Electrons at fillings 1/7, 1/3 and 1/2 of bilayer graphene's N = 2 Landau level, between two metal gates

Spin-polarized electrons on the infinite plane are confined to bilayer graphene's N = 2 Landau level, with ν particles per flux quantum. Lengths are in magnetic lengths ℓ, and energies in e²/ℓ. Metal planes lie at distance 1 on both sides. The pair potential is v(r) = Σⱼ (−1)ʲ/√(r² + 4j²), summed over all integers j, with transform v̂(k) = 2π tanh(k)/k. The level's form factor is F = 1 − (1/2)x + (1/16)x², with x = k². We bound ε, the least interaction energy per particle less the uniform mean field, in this projected model.

Bounds are rounded outwards: lower ones and their terms down, and upper ones (the trial states' energies) up. Gaps and percentages come from the printed numbers.

The guiding centres Rⱼ have a structure factor s = ⟨|Σⱼ exp(ik·Rⱼ)|²⟩/N ≥ 0, averaged over angles and without the mean density's peak. Write x = k² and [f] = ∫s f exp(−x/2) dx. A particle has on average aₘ = 2ν − 2(−1)ᵐ + [Lₘ] ≥ 0 partners of relative angular momentum m, with Laguerre's Lₘ(x). The statistics make aₘ = 0 for even m. With U = (1 − (1/2)x + (1/16)x²)² v̂/(4π), ε = ε₀ + [U]/2, where ε₀ = −½∫U exp(−x/2) dx = −0.157020, rounded down. Since s ≥ 0, any W ≤ U has [W] ≤ [U]. A certificate is a W whose moment the constraints bound from below. Interval arithmetic proves each inequality for all x > 0.

Those are the pair constraints. For three-fermion operators O, ⟨O†O + OO†⟩ ≥ 0 gives matrix conditions on the same unknowns. T2 is for a pair with odd m and a hole with angular momentum j about it, up to some m + j. Its diagonal is aₘ/4 + [ψ] ≥ 1, where ψ = 2(i!/(i + l)!) xˡ Lᵢ⁽ˡ⁾(x)² exp(−x/2), i = min(m, j) and l = |m − j|. T1 is for three particles, up to some total angular momentum, and starts with 3a₁ + a₃ ≥ 16 − 16/(3ν).

ν = 1/7.
W = 0.1807L₀ + 0.1051L₁ + 0.0655L₂ + 0.0202L₃ + 0.0214L₄ + 0.0048L₅ = 0.3977 − 0.4063x + 0.3025x²/2 − 0.1538x³/6 + 0.0454x⁴/24 − 0.0048x⁵/120 ≤ U

x | 0.5 | 1.3 | 2 | 5.1 | 7 | 13.1
U | 0.2524 | 0.0741 | 0.0196 | 0.0012 | 0.0592 | 3.695
W | 0.2293 | 0.0741 | 0.0140 | 0.0010 | 0.0422 | 3.683

So [W] = 0.275 − 0.7954ν + 0.1051a₁ + 0.0202a₃ + 0.0048a₅, and ε ≥ −0.157020 + 0.080685 = −0.076335.

ν = 1/3.
W = 0.0906L₀ + 0.0471L₁ + 0.0305L₂ + 0.0117L₄ + 0.0009L₅ = 0.1808 − 0.1594x + 0.1097x²/2 − 0.0558x³/6 + 0.0162x⁴/24 − 0.0009x⁵/120 ≤ U

x | 0.5 | 1 | 2.4 | 4 | 7.6 | 10 | 15 | 21.8
U | 0.2524 | 0.1205 | 0.0075 | 0 | 0.1180 | 0.7976 | 7.377 | 41.99
W | 0.1137 | 0.0676 | 0.0074 | −0.0093 | 0.1168 | 0.7718 | 7.220 | 41.95

So [W] = 0.1696 − 0.3616ν + 0.0471a₁ + 0.0009a₅, and ε ≥ −0.15702 + 0.02453 = −0.13249.

ν = 1/2. Use T2 for m = 1 and j = 4, with ψ = (1/12)x³(4 − x)² exp(−x/2). The optimum with pair constraints alone violates it, with a₁/4 + [ψ] = 0.529.
W = 0.137L₀ + 0.093L₁ + 0.046L₂ + 0.029L₃ + 0.022L₄ − 0.002L₆ + 0.024ψ = 0.325 − 0.348x + 0.235x²/2 − 0.077x³/6 − 0.008x⁴/24 + 0.012x⁵/120 − 0.002x⁶/720 + 0.024ψ ≤ U

x | 0.5 | 1 | 2.4 | 5 | 7 | 10 | 18.9
U | 0.2524 | 0.1205 | 0.0075 | 0.0009 | 0.0592 | 0.7976 | 22.14
W | 0.1811 | 0.0923 | 0.0069 | −0.0004 | −0.0153 | 0.1357 | 21.33

So [W] ≥ 0.01566 + 0.024(a₁/4 + [ψ] − 1) + 0.029(3a₁ + a₃ − 16/3), and ε ≥ −0.15702 + 0.00783 = −0.14919.

Upper bounds come from Hartree–Fock states. Uniform occupation gives νε₀, and each density wave adds its direct energy less its exchange. Laughlin's 1/p state has aₘ = 0 for m < p, so its energy is at most the largest that the constraints then allow. Each crystal starts as named and is iterated towards self-consistency, which changes its pattern where marked. Two crystals that converged poorly are left out.

State | ν = 1/7 | ν = 1/3 | ν = 1/2
uniform occupation | −0.02243 | −0.0523 | −0.0785
stripes | −0.05884 (period 5.1) | −0.0988 (period 4.2) | −0.1168 (period 4)
triangular Wigner crystal | −0.06914 | −0.1114 | −0.1208
triangular crystal of 2-particle bubbles | −0.06475 (relaxed to a honeycomb) | −0.0863 | −0.1152
Laughlin fluid | −0.06348 (1/7) | −0.1051 (1/3) | –
triangular crystal of 3-particle bubbles | – | −0.0591 | −0.1052
triangular crystal of 4-particle bubbles | – | −0.0985 (relaxed to another pattern) | –
domains of Laughlin's 1/3 and 2/3 | – | – | −0.0946

Optimized lower bounds follow, first from the pair constraints up to a given m, and last with one group of them left out.

Constraints | ν = 1/7 | ν = 1/3 | ν = 1/2 | Time
s ≥ 0 alone | −0.15702 | −0.1571 | −0.1571 | –
m ≤ 1 | −0.14933 | −0.1564 | −0.1571 | 0.03 s
m ≤ 3 | −0.11167 | −0.1458 | −0.1571 | 0.06 s
m ≤ 5 | −0.07618 | −0.1324 | −0.1571 | 0.05 s
m ≤ 7 | −0.07182 | −0.1311 | −0.1549 | 0.05 s
m ≤ 11 | −0.07083 | −0.1307 | −0.1548 | 0.07 s
m ≤ 15 | −0.07082 | −0.1303 | −0.1548 | 0.1 s
m ≤ 19 | −0.07080 | −0.1302 | −0.1548 | 0.1 s
pairs and T1 to 15 | −0.07080 | −0.1302 | −0.1446 | 0.2 s
pairs and T2 to 4 | −0.07080 | −0.1302 | −0.1543 | 0.1 s
pairs and T2 to 10 | −0.07080 | −0.1291 | −0.1407 | 0.3 s
pairs and T1 to 15 and T2 to 16 | −0.07076 | −0.1263 | −0.1397 | 1.3 s
m ≤ 19 without the statistics' zeros | −0.07082 | −0.1317 | −0.1549 | –
m ≤ 19 without aₘ ≥ 0 | −0.15307 | −0.1540 | −0.1548 | –

With gaps relative to the best trial state's gain over uniform occupation:
At ν = 1/7, −0.07076 ≤ ε ≤ −0.06914 (3.5%); T1 and T2 close 2.4% of the gap that pairs leave.
At ν = 1/3, −0.1263 ≤ ε ≤ −0.1114 (25%); T1 and T2 close 21% of the gap that pairs leave.
At ν = 1/2, −0.1397 ≤ ε ≤ −0.1208 (45%); T1 and T2 close 44% of the gap that pairs leave.

The first amplitudes at the relaxations' optima are uncertified, and 0 means under 0.0005.

m | 1 | 3 | 5 | 7
pseudopotential Vₘ | 0.123 | 0.0318 | 0.0120 | 0.00318
ν = 1/7: aₘ with pair constraints | 0 | 0 | 0 | 0
with T1 and T2 | 0 | 0 | 0 | 0
in the best trial state | 0 | 0.01 | 0.10 | 0.39
ν = 1/3: aₘ with pair constraints | 0 | 1.44 | 0.95 | 4.93
with T1 and T2 | 0 | 1.57 | 1.97 | 1.58
in the best trial state | 0.28 | 1.40 | 2.08 | 1.52
ν = 1/2: aₘ with pair constraints | 0.17 | 4.70 | 1.36 | 0
with T1 and T2 | 0.71 | 3.20 | 2.03 | 1.29
in the best trial state | 1.17 | 2.58 | 1.99 | 1.50